Handy–Bessis bounds for a superconducting island with Josephson energy −10 cos φ + 1.2 cos 3φ

A superconducting island has H = 4n² + V in units of its charging energy e²/2C, with V = −10 cos φ + 1.2 cos 3φ. The phase φ has period 2π, and n = −i d/dφ counts Cooper pairs, with no cut-off. V has local minima of −8.81 at φ ≈ ±0.238; a local minimum of 8.80 at φ = π; a local maximum of −8.80 at φ = 0; local maxima of 8.81 at φ ≈ ±2.90. Bound the lowest level, E₀.

Bounds, including derived ones, are rounded outwards (lower ones down, upper ones up). Widths come from the printed numbers.

The lowest state has no node, so cₜ = ∫ψ cos tφ dφ are the moments of a positive measure. For a test function h, (H − E)h = R with
  R = −4h″ + (−10 cos φ + 1.2 cos 3φ − E)h.
At E = E₀, ∫Rψ dφ = 0. Taking h = cos tφ gives
  0.6cₜ₊₃ − 5cₜ₊₁ + [4t² − E]cₜ − 5cₜ₋₁ + 0.6cₜ₋₃ = 0
With c₀ = 1, in terms of E, c₁ and c₂,
  c₃ = (5E + 50c₁)/6
  c₄ = (25 − 20c₁ + 5Ec₁ + 22c₂)/3
  c₅ = (125E + 1382c₁ − 480c₂ + 30Ec₂)/18
  c₆ = (1232 − 900E + 25E² − 10000c₁ + 500Ec₁ + 1250c₂)/18
  c₇ = (−24000 + 2125E + 38323c₁ − 5100Ec₁ + 75E²c₁ − 27120c₂ + 705Ec₂)/27

Their Toeplitz matrix must be positive. Where that fails, some h has R > 0, which the integral above forbids at E₀. At E = −7.2,
  h = 1.3 + cos φ
  h″ = −cos φ
  R = 4.36 − 1.8 cos φ − 4.4 cos 2φ + 1.56 cos 3φ + 0.6 cos 4φ
R is positive, with minimum 0.18 at φ ≈ ±0.370. As h > 0 too, the local energy E + R/h exceeds E, and E₀ > −7.2 (Barta).
At E = −5.692,
  h = 541.1 + 614 cos φ + 124.6 cos 2φ − 1.4 cos 3φ − 5.4 cos 4φ − cos 5φ
  h″ = −614 cos φ − 498.4 cos 2φ + 12.6 cos 3φ + 86.4 cos 4φ + 25 cos 5φ
  R = 9.1012 − 11.592 cos φ + 7.6232 cos 2φ − 5.0488 cos 3φ + 4.0632 cos 4φ − 3.932 cos 5φ + 4.16 cos 6φ − 3.24 cos 7φ − 0.6 cos 8φ
R is positive, with minimum 0.29 at φ ≈ ±0.796. Also h > 0, so E₀ > −5.692.
At E = −5.1,
  h = −4000 − 5000 cos φ − 1000 cos 2φ + cos 3φ
  h″ = 5000 cos φ + 4000 cos 2φ − 9 cos 3φ
  R = 4600.6 − 1100 cos φ + 895 cos 2φ + 241.1 cos 3φ − 3005 cos 4φ − 600 cos 5φ + 0.6 cos 6φ
R is positive, with minimum 480 at φ ≈ ±1.48. Here h < 0, so the local energy E + R/h is below E, and E₀ < −5.1.
At E = −5.684,
  h = −542.8 − 619 cos φ − 125 cos 2φ + 1.2 cos 3φ + 5.5 cos 4φ + cos 5φ
  h″ = 619 cos φ + 500 cos 2φ − 10.8 cos 3φ − 88 cos 4φ − 25 cos 5φ
  R = 10.4448 − 13.096 cos φ + 7.7 cos 2φ − 3.8392 cos 3φ + 0.862 cos 4φ + 3.184 cos 5φ − 4.28 cos 6φ + 3.3 cos 7φ + 0.6 cos 8φ
R is positive, with minimum 0.41 at φ ≈ ±0.428. Here h < 0, so the local energy E + R/h is below E, and E₀ < −5.684.
The table has the best bounds found as more moments are used, each with an exactly checked h. Diagonalization guides the search for E. The interval's width is relative to the first excitation energy, E₁ − E₀ ≈ 7.38.

moments up to | largest parity block | E₀ | width | seconds
harmonic 4 | 3 | [−7.1, 0.1] | 0.98 | 0.02
harmonic 6 | 4 | [−6.03, −5.28] | 0.10 | 0.02
harmonic 8 | 5 | [−5.6911, −5.6854] | 7.7×10⁻⁴ | 0.03
harmonic 10 | 6 | [−5.68874, −5.68780] | 1.3×10⁻⁴ | 0.03
harmonic 12 | 7 | [−5.688277, −5.688261] | 2.2×10⁻⁶ | 0.04
harmonic 14 | 8 | [−5.68826876, −5.68826869] | 9.5×10⁻⁹ | 0.05

Perturbation theory about the free island multiplies its lowest state by 1 + h₁ + h₂ + …, with
  h₁ = (75 cos φ − cos 3φ)/30
  h₂ = (9750 cos 2φ − 375 cos 4φ + 2 cos 6φ)/14400
Its energy term vanishes at orders 3 and 5. Its partial sums, of the terms as rounded, compare with the best bounds on E₀ as follows.

order | energy term | sum | (sum − nearer bound)/(E₁ − E₀)
0 and 1 | 0 | 0 | 0.77
2 | −12.52 | −12.52 | −0.93
4 | ≈ 35.44 | 22.92 | 3.9
6 | ≈ −208.24 | −185.32 | −24

Let E* be the lowest level for V = −5 cos φ + 1.2 cos 3φ. With test functions h,
  R = −4h″ + (−5 cos φ + 1.2 cos 3φ − E)h
  0.6cₜ₊₃ − 2.5cₜ₊₁ + [4t² − E]cₜ − 2.5cₜ₋₁ + 0.6cₜ₋₃ = 0
  c₃ = (5E + 25c₁)/6
  c₄ = (25 − 40c₁ + 10Ec₁ + 19c₂)/6
  c₅ = (125E + 739c₁ − 960c₂ + 60Ec₂)/36
At E = −2.14,
  h = 2268 + 1897 cos φ + 190.7 cos 2φ − 60 cos 3φ − 20 cos 4φ − cos 5φ
  h″ = −1897 cos φ − 762.8 cos 2φ + 540 cos 3φ + 320 cos 4φ + 25 cos 5φ
  R = 75.02 − 66.75 cos φ + 4.398 cos 2φ + 6.45 cos 3φ − 32.1 cos 4φ + 62.28 cos 5φ − 33.5 cos 6φ − 12 cos 7φ − 0.6 cos 8φ
R is positive, with minimum 2.1 at φ ≈ ±0.799. Also h > 0, so E* > −2.14.
At E = −2.11,
  h = −2208 − 1880 cos φ − 188 cos 2φ + 58 cos 3φ + 20 cos 4φ + cos 5φ
  h″ = 1880 cos φ + 752 cos 2φ − 522 cos 3φ − 320 cos 4φ − 25 cos 5φ
  R = 75.92 − 77.6 cos φ + 22.92 cos 2φ − 19.22 cos 3φ + 46.7 cos 4φ − 60.69 cos 5φ + 32.3 cos 6φ + 12 cos 7φ + 0.6 cos 8φ
R is positive, with minimum 1.4 at φ ≈ ±0.420. Here h < 0, so the local energy E + R/h is below E, and E* < −2.11.
Moments up to harmonic 14 put E* in [−2.12469840, −2.12469825], and E* − E₀ in [3.56357029, 3.56357051].